Density-matrix bounds for HCPH⁺ as it twists about C–P, (6e, 6o)

The model geometry is planar Cs, with these bond lengths in Å: C–P 1.55; C–H1 1.07; P–H2 1.38. Angles: H1–C–P 159°, H2–P–C 150°. Dihedral: H1–C–P–H2 180°. From there the two halves turn rigidly about C–P, until the dihedral H1–C–P–H2 is θ = 0°, 30°, 60°, 90°, 120°, 150° and 180°. At each point H is the Coulomb Hamiltonian of 6 electrons in the 6 natural orbitals of a singlet CASSCF/cc-pVDZ solution, with 8 inner orbitals kept full. This finite model is defined by its integrals in double precision, and its lower bounds say nothing about the continuum.

Orbitals at 180° (main atomic weights):
1: σ(C–P); C 2p 33%, P 3p 30%, C 2s 19%
2: π(C–P); P 3p 53%, C 2p 46%
3: in-plane π(C–P); P 3p 51%, C 2p 38%
4: in-plane π*(C–P); C 2p 57%, P 3p 32%
5: π*(C–P); C 2p 52%, P 3p 46%
6: σ*(C–P); P 3s 27%, C 2s 24%, P 3p 23%

E(θ) is H's lowest singlet eigenvalue, in millihartree (mEh) from −379.328 hartree. The correlation energy will mean its depth below the restricted Hartree–Fock solution of H that is reached from Φ, the closed-shell determinant of these orbitals with most weight in that state. How do the lower bounds hold up along this path, and do MP2 or coupled cluster fall below them?

Energy bounds are rounded outwards (lower ones down, upper ones up), and MP2, CCSD and CCSD(T) energies towards E. The bounds' gaps, and the percentages that follow, come from the printed numbers.

⟨H⟩ is linear in the one- and two-electron density matrices (the moments), so its minimum under conditions that every state obeys is a lower bound, here certified in interval arithmetic. The minimizing moments are called the optimum. With annihilators a, occupations n = a†a and their total N, ⟨B†B⟩ ≥ 0 for any linear combination B of monomials aa (D), a†a† (Q) or a†a (G). For aaa (T1) or a†aa (T2), the three-electron terms cancel in ⟨B†B + BB†⟩ ≥ 0. The moments are spin-invariant, and obey the sum rules ⟨X(N − 6)⟩ = ⟨XS_z⟩ = 0 for X = 1 or a†a.

Full CI gives the trial state Ψ, which is numerically exact, so the gaps below are the lower bounds' own slack.
θ | natural occupations | weight of Φ | correlation energy | E ≤
0° | 1.97 1.90 1.87 0.13 0.09 0.03 | 0.88 | 121 | −100.891
30° | 1.97 1.90 1.87 0.13 0.10 0.03 | 0.88 | 120 | −102.018
60° | 1.97 1.90 1.88 0.12 0.10 0.03 | 0.88 | 119 | −105.072
90° | 1.97 1.90 1.88 0.12 0.10 0.03 | 0.88 | 117 | −109.168
120° | 1.97 1.90 1.89 0.11 0.10 0.03 | 0.89 | 116 | −113.151
150° | 1.97 1.90 1.88 0.11 0.09 0.03 | 0.89 | 116 | −115.987
180° | 1.97 1.91 1.88 0.12 0.09 0.03 | 0.89 | 116 | −117.008

Lower bounds, with each gap as a share of the correlation energy:
θ | DQ | DQG | DQG+T1 | DQG+T1+T2
0° | −617 (427%) | −108.94 (6.7%) | −104.88 (3.3%) | −102.088 (0.99%)
30° | −617 (429%) | −110.00 (6.7%) | −106.01 (3.3%) | −103.212 (1.00%)
60° | −617 (430%) | −112.90 (6.6%) | −109.06 (3.4%) | −106.262 (1.0%)
90° | −618 (435%) | −116.90 (6.6%) | −113.17 (3.4%) | −110.350 (1.0%)
120° | −619 (436%) | −120.88 (6.7%) | −117.15 (3.4%) | −114.324 (1.0%)
150° | −620 (434%) | −123.74 (6.7%) | −119.98 (3.4%) | −117.150 (1.0%)
180° | −621 (434%) | −124.78 (6.7%) | −120.99 (3.4%) | −118.167 (1.0%)
mean seconds | 0.1 | 0.2 | 0.4 | 2.0

Next is the DQG optimum, uncertified. An eigenvalue is the least value of a condition's mean square over B with coefficients of norm 1 (– if above −10⁻⁵).
θ | DQG gap | largest difference from Ψ's occupations | T1 eigenvalue | T2 eigenvalue | gap closed by T1
0° | 8.049 | 0.023 | −0.0095 | −0.013 | 50%
30° | 7.982 | 0.022 | −0.0093 | −0.014 | 50%
60° | 7.828 | 0.020 | −0.0091 | −0.014 | 49%
90° | 7.732 | 0.018 | −0.0091 | −0.014 | 48%
120° | 7.729 | 0.017 | −0.0093 | −0.015 | 48%
150° | 7.753 | 0.017 | −0.0096 | −0.015 | 48%
180° | 7.772 | 0.017 | −0.0097 | −0.015 | 49%

At 0°, where the DQG gap is largest in mEh, Ψ has the leading weights |222000⟩ 0.878, |220200⟩ 0.043, |211110⟩ 0.028 (digits are occupations of that point's natural orbitals, in order). The DQG optimum violates T1, for example on orbitals 2 [π(C–P)], 3 [in-plane π(C–P)], 4 [in-plane π*(C–P)] and 5 [π*(C–P)]. Take B₁ = a₄↓a₄↑a₂↑ and B₂ = a₅↑a₄↑a₃↓ (braces are anticommutators).
rounded mean of | Ψ | DQG
{B₁†, B₁} = n₂↑n₄↑n₄↓ + (1−n₂↑)(1−n₄↑)(1−n₄↓) = 1 − n₂↑ − n₄↑ − n₄↓ + n₂↑n₄↑ + n₂↑n₄↓ + n₄↑n₄↓ | 0.0726 | 0.0881
{B₂†, B₂} = n₃↓n₄↑n₅↑ + (1−n₃↓)(1−n₄↑)(1−n₅↑) | 0.0061 | −0.0006
{B₁†, B₂} = [n₄↑ + (1−n₄↑)]a†₂↑a†₄↓a₅↑a₃↓ = a†₂↑a†₄↓a₅↑a₃↓ | −0.0152 | −0.0183
The last column's −0.0006 for B₂ is already impossible, and the cross term makes it worse. For B = B₁ + 3B₂, ⟨B†B + BB†⟩ = 0.0881 − 9×0.0006 − 6×0.0183 = −0.0271, against 0.0363 in Ψ. Alone, this 2×2 block gives E ≥ −108.64, closing 3.7% of the gap.

That optimum also violates T2, for example on orbitals 2 [π(C–P)], 3 [in-plane π(C–P)], 4 [in-plane π*(C–P)] and 5 [π*(C–P)]. Take B₁ = a†₅↓a₄↓a₄↑ and B₂ = a†₂↓a₄↓a₃↑.
rounded mean of | Ψ | DQG
{B₁†, B₁} = n₄↑n₄↓(1−n₅↓) + (1−n₄↑)(1−n₄↓)n₅↓ = n₅↓ + n₄↑n₄↓ − n₄↑n₅↓ − n₄↓n₅↓ | 0.073 | 0.089
{B₂†, B₂} = (1−n₂↓)n₃↑n₄↓ + n₂↓(1−n₃↑)(1−n₄↓) | 0.008 | 0.000
{B₁†, B₂} = [n₄↓ + (1−n₄↓)]a†₂↓a†₄↑a₅↓a₃↑ = a†₂↓a†₄↑a₅↓a₃↑ | −0.015 | −0.018
In the last column B₂ has a mean square of about zero, which by Cauchy–Schwarz leaves no room for such a cross term. For B = B₁ + 4B₂, ⟨B†B + BB†⟩ = 0.089 + 16×0.000 − 8×0.018 = −0.055, against 0.081 in Ψ. Alone, this 2×2 block gives E ≥ −108.81, closing 1.6% of the gap.

At 180°, Ψ has the leading weights |222000⟩ 0.887, |220200⟩ 0.035, |211110⟩ 0.026. The DQG optimum violates T1, for example on orbitals 2 [π(C–P)], 3 [in-plane π(C–P)], 4 [in-plane π*(C–P)] and 5 [π*(C–P)]. Take B₁ = a₄↓a₄↑a₂↑ and B₂ = a₅↑a₄↑a₃↓.
rounded mean of | Ψ | DQG
{B₁†, B₁} = n₂↑n₄↑n₄↓ + (1−n₂↑)(1−n₄↑)(1−n₄↓) = 1 − n₂↑ − n₄↑ − n₄↓ + n₂↑n₄↑ + n₂↑n₄↓ + n₄↑n₄↓ | 0.0653 | 0.0778
{B₂†, B₂} = n₃↓n₄↑n₅↑ + (1−n₃↓)(1−n₄↑)(1−n₅↑) | 0.0066 | 0.0010
{B₁†, B₂} = [n₄↑ + (1−n₄↑)]a†₂↑a†₄↓a₅↑a₃↓ = a†₂↑a†₄↓a₅↑a₃↓ | 0.0161 | 0.0181
In the last column the cross term's size exceeds the Cauchy–Schwarz limit √(0.0778×0.0010) = 0.0088. For B = B₁ − 3B₂, ⟨B†B + BB†⟩ = 0.0778 + 9×0.0010 − 6×0.0181 = −0.0218, against 0.0281 in Ψ. Alone, this 2×2 block gives E ≥ −124.56, closing 2.8% of the gap.

That optimum also violates T2, for example on orbitals 2 [π(C–P)], 3 [in-plane π(C–P)] and 4 [in-plane π*(C–P)]. Take B₁ = a†₃↓a₃↑a₂↑ and B₂ = a†₂↓a₄↑a₃↑.
rounded mean of | Ψ | DQG
{B₁†, B₁} = n₂↑n₃↑(1−n₃↓) + (1−n₂↑)(1−n₃↑)n₃↓ = n₃↓ + n₂↑n₃↑ − n₂↑n₃↓ − n₃↑n₃↓ | 0.0070 | 0.0026
{B₂†, B₂} = (1−n₂↓)n₃↑n₄↑ + n₂↓(1−n₃↑)(1−n₄↑) | 0.0026 | −0.0009
{B₁†, B₂} = −[n₃↑ + (1−n₃↑)]a†₂↑a†₂↓a₄↑a₃↓ = −a†₂↑a†₂↓a₄↑a₃↓ | 0.0000 | −0.0036
The last column's −0.0009 for B₂ is already impossible, and the cross term makes it worse. For B = B₁ + B₂, ⟨B†B + BB†⟩ = 0.0026 − 0.0009 − 2×0.0036 = −0.0055, against 0.0096 in Ψ. Alone, this 2×2 block gives E ≥ −124.72, closing 0.8% of the gap.

MP2, CCSD (iterated from the CISD amplitudes) and CCSD(T) are floating-point values for the same H, on the restricted Hartree–Fock solution that Φ relaxes to.
θ | HOMO–LUMO gap (hartree) | MP2 | CCSD | CCSD(T)
0° | 0.47 | −88.6 | −98.4 | −99.11
30° | 0.47 | −89.4 | −99.5 | −100.28
60° | 0.49 | −92.2 | −102.5 | −103.41
90° | 0.50 | −96.3 | −106.6 | −107.55
120° | 0.51 | −100.7 | −110.6 | −111.54
150° | 0.51 | −103.9 | −113.4 | −114.36
180° | 0.51 | −105.1 | −114.4 | −115.38
All the values shown lie above the upper bounds, and so above E.

One point's lower bound and another's upper bound enclose E(0°) − E(180°), which the trial energies put at 16.117.
conditions | at least | at most | width over that
DQG | −108.94 − (−117.008) = 8.068 | −100.891 − (−124.78) = 23.889 | 98%
DQG+T1 | −104.88 − (−117.008) = 12.128 | −100.891 − (−120.99) = 20.099 | 49%
DQG+T1+T2 | −102.088 − (−117.008) = 14.92 | −100.891 − (−118.167) = 17.276 | 15%
Even the last rung cannot show that 180° is lower than 150°.